Combining N-representability conditions on a budget: 8 electrons in 8 orbitals of the molecule CC(F)=BO with its C1–C2 bond stretched to 3.35 Å

The molecule C₂H₄BFO (SMILES CC(F)=BO, with its heavy atoms numbered from the left), with its C1–C2 bond stretched from 1.50 to 3.35 Å. Bond lengths in Å: C2–B 1.40; C1–H7, C1–H8 1.09. We keep 8 electrons in 8 localized RHF/6-31G orbitals, and freeze the other 30. Filled in the mean field: 1 = σ(C1–H8), 2 = σ(C1–H7), 3 = σ(C1–C2), 4 = π(C2–B). Empty: 5 = σ*(C1–C2), 6 = π*(C2–B), 7 = σ*(C1–H7), 8 = σ*(C1–H8).

H = Σ h_pq E_pq + ½ Σ (pq|rs)(E_pq E_rs − δ_qr E_ps), where E_pq = a_p†a_q + b_p†b_q, and a and b annihilate up and down electrons. Our bounds are for this finite model, defined by these rounded integrals, with h_pq = h_qp, (pq|rs) = (qp|rs) = (rs|pq) and all others zero. Repulsion integrals under 12 were replaced by their mean field. All energies are in millihartree.
h11 = −3019, h22 = −3007, h33 = −2362, h44 = −1938, h55 = −2497, h66 = −1495, h77 = −2117, h88 = −2122, h12 = −161, h13 = −6, h15 = −25, h17 = −61, h18 = −256, h23 = −17, h24 = 1, h25 = −24, h27 = −257, h28 = −61, h34 = 2, h35 = −222, h37 = −37, h38 = −38, h46 = −244, h56 = −7, h57 = −1, h58 = −1, h67 = 1, h68 = −1, h78 = −19
(11|11) = 691, (11|22) = 411, (11|33) = 271, (11|44) = 135, (11|55) = 357, (11|66) = 128, (11|77) = 409, (11|88) = 635, (22|22) = 690, (22|33) = 270, (22|44) = 133, (22|55) = 357, (22|66) = 124, (22|77) = 634, (22|88) = 410, (33|33) = 382, (33|44) = 314, (33|55) = 381, (33|66) = 289, (33|77) = 262, (33|88) = 263, (44|44) = 451, (44|55) = 276, (44|66) = 425, (44|77) = 131, (44|88) = 133, (55|55) = 431, (55|66) = 253, (55|77) = 347, (55|88) = 347, (66|66) = 441, (66|77) = 123, (66|88) = 126, (77|77) = 634, (77|88) = 405, (88|88) = 634
(12|12) = 17, (13|13) = 14, (15|15) = 25, (17|17) = 20, (18|18) = 157, (23|23) = 14, (25|25) = 25, (27|27) = 158, (28|28) = 20, (34|34) = 18, (35|35) = 168, (36|36) = 16, (46|46) = 119, (57|57) = 18, (58|58) = 18, (78|78) = 19
(11|12) = 19, (11|13) = −12, (11|27) = 94, (11|28) = 31, (11|35) = 137, (11|38) = 27, (11|46) = 13, (11|57) = −26, (22|12) = 19, (22|17) = 31, (22|18) = 94, (22|35) = 137, (22|37) = 26, (22|46) = 16, (22|58) = −26, (33|13) = 13, (33|15) = 12, (33|18) = 42, (33|23) = 13, (33|25) = 12, (33|27) = 42, (33|35) = −50, (33|46) = 72, (44|35) = −128, (44|46) = 55, (55|13) = 12, (55|18) = 77, (55|23) = 12, (55|25) = 12, (55|27) = 77, (55|35) = 20, (55|46) = 70, (66|35) = −114, (77|12) = 12, (77|17) = 24, (77|18) = 94, (77|23) = −13, (77|27) = −22, (77|35) = 132, (77|37) = 24, (77|46) = 15, (77|58) = −21, (88|13) = −14, (88|18) = −22, (88|27) = 95, (88|28) = 24, (88|35) = 132, (88|38) = 24, (88|46) = 13, (88|57) = −21
(12|17) = 16, (12|28) = 16, (12|78) = 14, (13|15) = 18, (13|18) = 15, (13|58) = 12, (15|25) = 12, (15|58) = 18, (17|28) = 14, (17|78) = 16, (18|27) = 41, (18|35) = 42, (23|25) = 18, (23|27) = 15, (23|57) = 12, (25|57) = 18, (27|35) = 42, (28|78) = 17, (34|36) = 13, (34|45) = −14, (34|56) = −12, (35|46) = −50, (36|56) = −13

What is the best lower bound on the energy E of the lowest singlet that we can find, if the conditions that we add to P, Q and G may cost 6000 in all? The variational 2-RDM (two-electron reduced density matrix) lower bound, or bootstrap, is a semidefinite program. Its unknowns are the one- and two-body moments (expectation values), and it minimizes ⟨H⟩ under conditions that the true state meets. The moments that it finds, the minimizer, need not be those of any state. They can be taken real, and averaged over spin rotations. We start with the sum rules ⟨N⟩ = 8, ⟨E_pq N⟩ = 8⟨E_pq⟩ and ⟨S²⟩ = 0, and with ⟨O†O⟩ ≥ 0 for every O that removes two electrons (the P condition), adds two (Q) or moves one (G).

For orbital 1, say, α1 = a1†a1, β1 = b1†b1, α1′ = 1 − α1, n1 = E11, m1 = 2 − n1, S1 is its spin, and z1, s1 and d1 project on zero, single and double occupation. A configuration lists the number of electrons in each orbital. The upper bound comes from a trial state, here the lowest singlet eigenvector, at −12567.871. Its main configurations, with their weights rounded down, are 22220000 77.2%, 22022000 16.0%, 22200200 1.9%, 22121000 1.3%, 20220020 0.63%, 02220002 0.62%. Numbers are computed in floating point unless they are called proved. Proved bounds are rounded outwards. Unproved energies and gains can be off by 1 in their last digit, as we round them so that they add up. Working uses the printed numbers, an expectation value given without working uses the unrounded moments, and a 0 may be a small number rounded.

P, Q and G give −12578.268, which leaves a gap of 10.397. We show a few of the moments, rounded, in units of 10⁻⁴. We mostly pick ones that differ a lot from the trial state's, or that a test below depends on.
moment | meaning | trial state | minimizer
m1m4 | holes in σ(C1–H8) times holes in π(C2–B) | 11 | 237
m3n6 | holes in σ(C1–C2) times electrons in π*(C2–B) | 270 | 644
m4n6 | holes in π(C2–B) times electrons in π*(C2–B) | 1041 | 1280
m4n8 | holes in π(C2–B) times electrons in σ*(C1–H8) | 12 | 248
n5n6 | electrons in σ*(C1–C2) times electrons in π*(C2–B) | 263 | 649
E81² | a pair from σ(C1–H8) to σ*(C1–H8) | −1791 | −1970
E53E64 | electrons from σ(C1–C2) to σ*(C1–C2) and from π(C2–B) to π*(C2–B) | 1062 | 1628
Against the trial state, the minimizer changes the terms of H that move no electrons by +10.05. Among the others, it saves most on moving two electrons from σ(C1–C2) and π(C2–B) to σ*(C1–C2) and π*(C2–B) (−5.66), then a pair from σ(C1–H8) to σ*(C1–H8) (−2.81), then a pair from σ(C1–H7) to σ*(C1–H7) (−2.80).
With K = n5 + n6 + n7 + n8 electrons excited, ⟨K(K − 1)⟩/⟨K⟩ would be 1 for double excitations alone. It is 1.14 in the trial state and 1.48 in the minimizer, whose excitations come in larger bunches.

Erdahl's T1 condition is ⟨O†O + OO†⟩ ≥ 0 for any sum O of products of three annihilators. The three-body terms cancel. T2 is like T1, but for products of a creator followed by two annihilators. The negative eigenvalues of the whole T1 matrix, over spin orbitals, add up to −4267 in those units, with most weight on products of the orbitals 346 (16%), 257 (7%), 158 (7%) and 356 (5%). Those of T2 add up to −18458, led by 5†46 (5%), 3†35 (3%), 3†27 (3%) and 3†18 (2%).

To find the numbered tests, we scan thousands of simple inequalities at the minimizer, and pick a few that it breaks, favouring short ones with a large estimated gain.

(1) An odd number of electrons in σ(C1–C2), π(C2–B) and π*(C2–B) leaves a net spin. With Y = m3 + m4 − n6 − 1 and T = S3 + S4 + S6, Y + 2Tz is odd, so its square is at least 1, and averaging over rotations gives 3Y² + 4T² ≥ 3.
⟨Y²⟩ = ⟨1 − m3 − m4 + 3 n6 + 2 z3 + 2 z4 + 2 d6 + 2 m3m4 − 2 m3n6 − 2 m4n6⟩ = 10000 − 3689 − 734 + 3(666) + 2(1762) + 2(302) + 2(302) + 2(397) − 2(644) − 2(1280) = 9253
⟨T²⟩ = ⟨¾ s3 + ¾ s4 + ¾ s6 + 2 S3·S4 + 2 S3·S6 + 2 S4·S6⟩ = ¾(164) + ¾(129) + ¾(61) + 2(−36) + 2(22) + 2(−36) = 165.5
⟨3Y² + 4T² − 3⟩ = 3(9253) + 4(165.5) − 30000 = −1579, which is impossible. The trial state gives 0.3.

(2) This tests the amplitude for moving two electrons from π(C2–B) and σ*(C1–C2) to σ(C1–C2) and π*(C2–B) with the T1 operators u = b3a4a6 and v = a4b4a5, writing (u,v) for ⟨u†v + vu†⟩.
(u,u) = ⟨β3α4α6 + β3′α4′α6′⟩ = ⟨½ n6 + ¼ m3m4 − ¼ m3n6 − ¼ m4n6 − ⅓ S3·S4 − ⅓ S3·S6 + ⅓ S4·S6⟩ = ½(666) + ¼(397) − ¼(644) − ¼(1280) − ⅓(−36) − ⅓(22) + ⅓(−36) ≈ −56, which is already impossible
(v,v) = ⟨α4β4α5 + α4′β4′α5′⟩ = ⟨½ n5 + z4 − ½ m4n5⟩ = ½(3756) + 302 − ½(434) = 1963
(u,v) = ⟨−a6†b3†b4a5⟩ = ⟨−⅓ E34E65 − ⅙ E64E35⟩ = −⅓(1152) − ⅙(−905) ≈ −233
For O = 6u + v, (O,O) = 36(−56) + 1963 + 12(−233) = −2849, which is impossible. The trial state gives 747.

(3) An odd number of electrons in π(C2–B), σ*(C1–C2) and π*(C2–B) leaves a net spin. With Y = m4 + n5 − n6 − 1 and T = S4 + S5 + S6, Y + 2Tz is odd, so 3Y² + 4T² ≥ 3.
⟨Y²⟩ = ⟨1 − m4 − n5 + 3 n6 + 2 z4 + 2 d5 + 2 d6 + 2 m4n5 − 2 m4n6 − 2 n5n6⟩ = 10000 − 734 − 3756 + 3(666) + 2(302) + 2(1745) + 2(302) + 2(434) − 2(1280) − 2(649) = 9216
⟨T²⟩ = ⟨¾ s4 + ¾ s5 + ¾ s6 + 2 S4·S5 + 2 S4·S6 + 2 S5·S6⟩ = ¾(129) + ¾(266) + ¾(61) + 2(−31) + 2(−36) + 2(−43) = 122
⟨3Y² + 4T² − 3⟩ = 3(9216) + 4(122) − 30000 = −1864, which is impossible. The trial state gives 37.

(4) This tests the spins and occupations of σ(C1–C2), π(C2–B) and π*(C2–B) with the T1 operators u = a3a4b6 and v = a3b4a6.
(u,u) = ⟨α3α4β6 + α3′α4′β6′⟩ = ⟨½ n6 + ¼ m3m4 − ¼ m3n6 − ¼ m4n6 + ⅓ S3·S4 − ⅓ S3·S6 − ⅓ S4·S6⟩ = ½(666) + ¼(397) − ¼(644) − ¼(1280) + ⅓(−36) − ⅓(22) − ⅓(−36) ≈ −56, which is already impossible
(v,v) = ⟨α3β4α6 + α3′β4′α6′⟩ = ⟨½ n6 + ¼ m3m4 − ¼ m3n6 − ¼ m4n6 − ⅓ S3·S4 + ⅓ S3·S6 − ⅓ S4·S6⟩ = ½(666) + ¼(397) − ¼(644) − ¼(1280) − ⅓(−36) + ⅓(22) − ⅓(−36) ≈ −17.4, which is already impossible
(u,v) = ⟨−a4†b6†b4a6⟩ = ⟨⅔ S4·S6⟩ = ⅔(−36) = −24
For O = 2u + v, (O,O) = 4(−56) + (−17.4) + 4(−24) ≈ −337, which is impossible. The trial state gives 5.5.

T2′ extends T2 by letting each of its two squares add its own single annihilators, on any of the same orbitals, to O. Braces limit O to some orbitals. Three sets in braces give the orbitals for each of O's three factors. Doublet or quartet limits O to that spin. We can ask that a few orbitals have a positive reduced density matrix, with only the electron numbers and spins that the other orbitals can complete. Its higher moments are new unknowns, shared with any other condition on those orbitals.
A condition's cost is its number of Lagrange multipliers: one for an equation or inequality, and r(r + 1)/2 for each spin block with r rows, which makes 6304 for P, Q and G. Its least eigenvalue is that of its matrix at the current minimizer, in the moments' units, with a row for each distinct product of operators. Its gain is the rise in the bound when we add it and solve again. A density matrix has a row for each allowed state. Higher moments are chosen to make the least eigenvalue as large as possible, even where kept conditions share them.
These are the candidates, each tried on its own. Some come from the tests. The others are of types drawn at random, with any orbitals picked from many choices for a large estimated gain, at this minimizer or at the one with another candidate added.
condition | cost | least eigenvalue | gain
(a) (3) alone | 1 | – | 0.463
(b) (2) with any coefficients | 3 | −83 | 0.721
(c) T1 on {3,4,5,6,7} | 875 | −134 | 2.866
(d) density matrix of {3,4,5,6} | 945 | −3.2 | 3.744
(e) T2 on {3,4,5,6}†{4,6}{3,5,6} | 1200 | −134 | 2.848
(f) T2 on {1,2,3,8}†{1,2}{3,7,8} | 1476 | −52 | 1.083
(g) quartet T1 | 1596 | −70 | 0.933
(h) T2′ on {1,2,7,8} | 2928 | −34 | 1.222

Do the gains add? We try some pairs.
conditions | cost | sum of their gains | gain together
(a) and (b) | 4 | 1.184 | 0.721
(a) and (e) | 1201 | 3.311 | 2.848
(b) and (c) | 878 | 3.587 | 2.866
(b) and (d) | 948 | 4.465 | 3.744
(b) and (g) | 1599 | 1.654 | 1.264
(c) and (d) | 1820 | 6.610 | 3.787
(c) and (g) | 2471 | 3.799 | 3.187
(d) and (h) | 3873 | 4.966 | 4.900
(e) and (g) | 2796 | 3.781 | 3.224
(f) and (g) | 3072 | 2.016 | 1.709
(f) and (h) | 4404 | 2.305 | 1.731
(g) and (h) | 4524 | 2.155 | 2.232
Of these pairs, (c) and (d) overlap most, by 2.823. (g) and (h) help each other most, by 0.077.

These are all the combinations that fit the budget and leave no room for another candidate.
conditions | cost | sum of their gains | gain together
(a), (b), (c), (d), (e) and (f) | 4500 | 11.725 | 4.460
(a), (b), (c), (d), (e) and (g) | 4620 | 11.575 | 4.115
(a), (b), (c), (d), (e) and (h) | 5952 | 11.864 | 4.947
(a), (b), (c), (d), (f) and (g) | 4896 | 9.810 | 4.871
(a), (b), (c), (e), (f) and (g) | 5151 | 8.914 | 4.088
(a), (b), (c), (f) and (h) | 5283 | 6.355 | 4.108
(a), (b), (c), (g) and (h) | 5403 | 6.205 | 4.463
(a), (b), (d), (e), (f) and (g) | 5221 | 9.792 | 4.841
(a), (b), (d), (f) and (h) | 5353 | 7.233 | 5.004
(a), (b), (d), (g) and (h) | 5473 | 7.083 | 5.408
(a), (b), (e), (f) and (h) | 5608 | 6.337 | 4.114
(a), (b), (e), (g) and (h) | 5728 | 6.187 | 4.494
(f), (g) and (h) | 6000 | 3.238 | 2.376
We keep (a), (b), (d), (g) and (h). Adding up the separate gains would have chosen (a), (b), (c), (d), (e) and (h), and lost 0.461.

The gap is now 4.989. What is still wrong with the minimizer?
moment | meaning | trial state | minimizer
m1n6 | holes in σ(C1–H8) times electrons in π*(C2–B) | 11 | 159
m2n7 | holes in σ(C1–H7) times electrons in σ*(C1–H7) | 366 | 432
n6n8 | electrons in π*(C2–B) times electrons in σ*(C1–H8) | 12 | 149
E51E13 | electrons from σ(C1–H8) to σ*(C1–C2) and from σ(C1–C2) to σ(C1–H8) | 0 | −53
E52E73 | electrons from σ(C1–H7) to σ*(C1–C2) and from σ(C1–C2) to σ*(C1–H7) | 15 | −208
Against the trial state, the minimizer changes the terms of H that move no electrons by +7.31. Among the others, it saves most on moving two electrons from σ(C1–H7) and σ(C1–C2) to σ*(C1–C2) and σ*(C1–H7) (−1.67), then two electrons from σ(C1–H8) and σ(C1–C2) to σ*(C1–C2) and σ*(C1–H8) (−1.60), then a pair from σ(C1–H7) to σ*(C1–H7) (−1.56).
⟨K(K − 1)⟩/⟨K⟩ is 1.33, against 1.14 in the trial state.

The negative eigenvalues of T1 add up to −1236, led by 158 (6%), 257 (6%), 237 (6%) and 138 (5%). Those of T2 add up to −7024, led by 5†35 (4%), 3†35 (3%), 5†27 (3%) and 3†27 (3%).

(5) This tests the amplitude for moving an electron from σ*(C1–C2) to σ*(C1–H7) with the T1 operators u = a2b3a7, v = a2b5a7 and w = a2a7b7.
(u,u) = ⟨α2β3α7 + α2′β3′α7′⟩ = ⟨½ n7 + ¼ m2m3 − ¼ m2n7 − ¼ m3n7 − ⅓ S2·S3 + ⅓ S2·S7 − ⅓ S3·S7⟩ = 8
(v,v) = ⟨α2β5α7 + α2′β5′α7′⟩ = ⟨½ m2 − ¼ m2n5 − ¼ m2n7 + ¼ n5n7 − ⅓ S2·S5 + ⅓ S2·S7 − ⅓ S5·S7⟩ = 12
(w,w) = ⟨α2α7β7 + α2′α7′β7′⟩ = ⟨½ m2 + d7 − ½ m2n7⟩ = 7
(u,v) = ⟨−b5†b3α2′ + b5†b3α7⟩ = ⟨−⅓ E53m2 + ⅓ E53n7 + ⅙ E52E23 + ⅙ E73E57⟩ = −6
(u,w) = ⟨b7†b3α2′ − b7†b3α7⟩ = ⟨−½ E73n7 + ⅓ E73m2 − ⅙ E72E23⟩ = 9
(v,w) = ⟨b7†b5α2′ − b7†b5α7⟩ = ⟨−½ E75n7 + ⅓ E75m2 − ⅙ E72E25⟩ = 15
For O = u + v − w, (O,O) = 8 + 12 + 7 + 2(−6) − 2(9) − 2(15) = −33, which is impossible. The trial state gives 13.

(6) This tests the amplitude for moving an electron from σ(C1–C2) to σ*(C1–C2) with the T2 operators u = b1†a1a3, v = b2†a2a3 and w = b3†a3a5.
(u,u) = ⟨α1β1′α3 + α1′β1α3′⟩ = ⟨½ m1 − z1 + ⅔ S1·S3⟩ = ½(241) − 99 + ⅔(−12) = 13.5
(v,v) = ⟨α2β2′α3 + α2′β2α3′⟩ = ⟨½ m2 − z2 + ⅔ S2·S3⟩ = ½(246) − 101 + ⅔(−3) = 20
(w,w) = ⟨α3β3′α5 + α3′β3α5′⟩ = ⟨½ m3 − z3 + ⅔ S3·S5⟩ = ½(3690) − 1735 + ⅔(−127) ≈ 25.3
(u,v) = ⟨−a1†b2†b1a2⟩ = ⟨⅔ S1·S2⟩ = ⅔(−14) ≈ −9.3
(u,w) = ⟨a5†b1†b3a1⟩ = ⟨−⅙ E53m1 + ⅓ E51E13⟩ = −⅙(2) + ⅓(−53) = −18
(v,w) = ⟨a5†b2†b3a2⟩ = ⟨−⅙ E53m2 + ⅓ E52E23⟩ = −⅙(7) + ⅓(−39) ≈ −14.2
For O = u + v + w, (O,O) = 13.5 + 20 + 25.3 + 2(−9.3) + 2(−18) + 2(−14.2) = −24.2, which is impossible. The trial state gives 25.

Leaving out each addition in turn would lose 0.000, 0.000, 2.850, 0.508 and 1.302. So (2) with any coefficients, for one, could now be dropped. For comparison, P, Q and G would leave 3.036 with all of T1 at a cost of 15792, or 0.343 with all of T2′ at a cost of 164856.

For the conditions that we kept, the Lagrange multipliers write H as a constant plus terms with nonnegative expectation values (a sum-of-squares certificate, too long to print). Rounding them and the trial state, checking in exact arithmetic and rounding the result outwards proves −12572.860 ≤ E ≤ −12567.870.
Evaluating the certificate in the trial state shows where the remaining gap is, rounded so as to add up: 0.417 in P, 0.684 in Q, 2.818 in G, 0.535 in the density matrix of {3,4,5,6}, 0.166 in quartet T1 and 0.369 in T2′ on {1,2,7,8}. The other conditions have under 0.001 each.